Bounds on the magnetization curve of the spin-3/2 Heisenberg antiferromagnet on the body-centred tetragonal lattice, J = (2/3, 1)

Spins 3/2 sit on the infinite body-centred tetragonal lattice (square layers, each over the squares' centres of the last). Its 3D cell has one site (A), and A(0,0,1) is A shifted by (0,0,1) cells. Each cell's six bonds form two symmetry classes:
class 1, J₁ = 2/3: A–A(0,0,1), A–A(1,−1,0) (in a layer, making sheets)
class 2, J₂ = 1: A–A(1,0,0), A–A(0,1,0), A–A(1,0,1), A–A(0,1,1) (between layers, making a connected net)
H = Σ J Sᵢ·Sⱼ − h Σ Sᶻᵢ counts each bond once, with ħ = 1. Bound the ground-state energy per site e at every h ≥ 0, and the field h* at which all spins become polarized.

Decimal bounds and ranges are rounded outwards (lower ends down, upper ends up). Gaps come from the rounded bounds.

Let c₁, c₂ be the mean of ⟨S·S⟩ over each class, and m that of ⟨Sᶻ⟩. Then e = (4/3)c₁ + 4c₂ − hm. A piece with total spin T has Tᶻ ≤ T, so any rising line under its levels, plotted against T, is an operator inequality in Tᶻ. Averaged over the piece's symmetry copies, it holds for these means in any state. S₁, S₂, … are a piece's spins as listed, and a sum of spins shares its letter with its quantum number.

The bond A–A(0,0,1) has levels −15/4, −11/4, −3/4, 9/4 at T = 0, 1, 2, 3, so c₁ ≥ max[−15/4, 2m − 15/4, 4m − 19/4, 6m − 27/4].
The bond A–A(1,0,0) likewise gives c₂ ≥ max[−15/4, 2m − 15/4, 4m − 19/4, 6m − 27/4].
(a) On the tetrahedron {A, A(1,0,0), A(0,1,0), A(0,0,−1)}, T = S₁+S₂+S₃+S₄ gives S₁·S₂ + S₁·S₃ + S₁·S₄ + S₂·S₃ + S₂·S₄ + S₃·S₄ = (1/2)T(T+1) − 15/2. Its lowest level for each T is −15/2, −13/2, −9/2, −3/2, 5/2, 15/2, 27/2 at T = 0, 1, 2, 3, 4, 5, 6, and Tᶻ averages to 4m. So
  2c₁ + 4c₂ ≥ max[−15/2, 4m − 15/2, 8m − 17/2, 12m − 21/2, 16m − 27/2, 20m − 35/2, 24m − 45/2].

Minimizing e under these, with c₁ ≤ 9/4, c₂ ≤ 9/4 and |m| ≤ 3/2, gives a broken line:
h | optimal c₁, c₂ | optimal m | e ≥
0 to 4 | 9/4, −3 | 0 | −9
4 to 8 | 9/4, −11/4 | 1/4 | −8 − (1/4)h
8 to 12 | 9/4, −9/4 | 1/2 | −6 − (1/2)h
12 to 16 | 9/4, −3/2 | 3/4 | −3 − (3/4)h
16 to 20 | 9/4, −1/2 | 1 | 1 − h
20 to 24 | 9/4, 3/4 | 5/4 | 6 − (5/4)h
above 24 | 9/4, 9/4 | 3/2 | 12 − (3/2)h
As e is concave in h, and its slope is at least −3/2, only the corners need proof, each by a positive combination of the inequalities. For example:
  h = 0: e = (2/3)(−c₁) + 2(c₁ + 2c₂) ≥ −3/2 − 15/2 = −9
  h = 12: e = (2/3)(−c₁) + 2(c₁ + 2c₂ − 6m) ≥ −3/2 − 21/2 = −12
  h = 24: e = (4/3)(c₂ − 6m) + (4/3)(c₁ + 2c₂ − 12m) ≥ −9 − 15 = −24

Trial states give upper bounds. In the cone state the spins have an azimuth advancing by 180°, 180° and 0° per cell along the axes, and one polar angle θ. So e ≤ −6 sin²θ + 12 cos²θ − (3/2)h cos θ, which is least at cos θ = (1/24)h, up to 1.
State 1 has all spins up: c₁ = 9/4, c₂ = 9/4 and m = 3/2, so e ≤ 12 − (3/2)h.

The pieces are added one at a time below. Gaps are relative to 6.000, the size of the trial energy at h = 0. The last column is what the inequalities allow once e is at most the trial energy, before that is rounded.
h | e ≥ from bonds | with (a) | e ≤ | gap | m over its saturated value
0 | −20.000 | −9.000 | −6.000 (cone) | 50% | ≤ 0.34
5 | −20.000 | −9.250 | −6.781 (cone) | 41% | ≤ 0.50
10 | −20.000 | −11.000 | −9.125 (cone) | 31% | 0.01 to 0.66
15 | −22.167 | −14.250 | −13.031 (cone) | 20% | 0.28 to 0.80
20 | −24.667 | −19.000 | −18.500 (cone) | 8.3% | 0.58 to 0.92

Above h = 24 the lower bound equals the polarized state's energy, so h* ≤ 24. The cone is lower than that state up to h = 24. So h* = 24 exactly.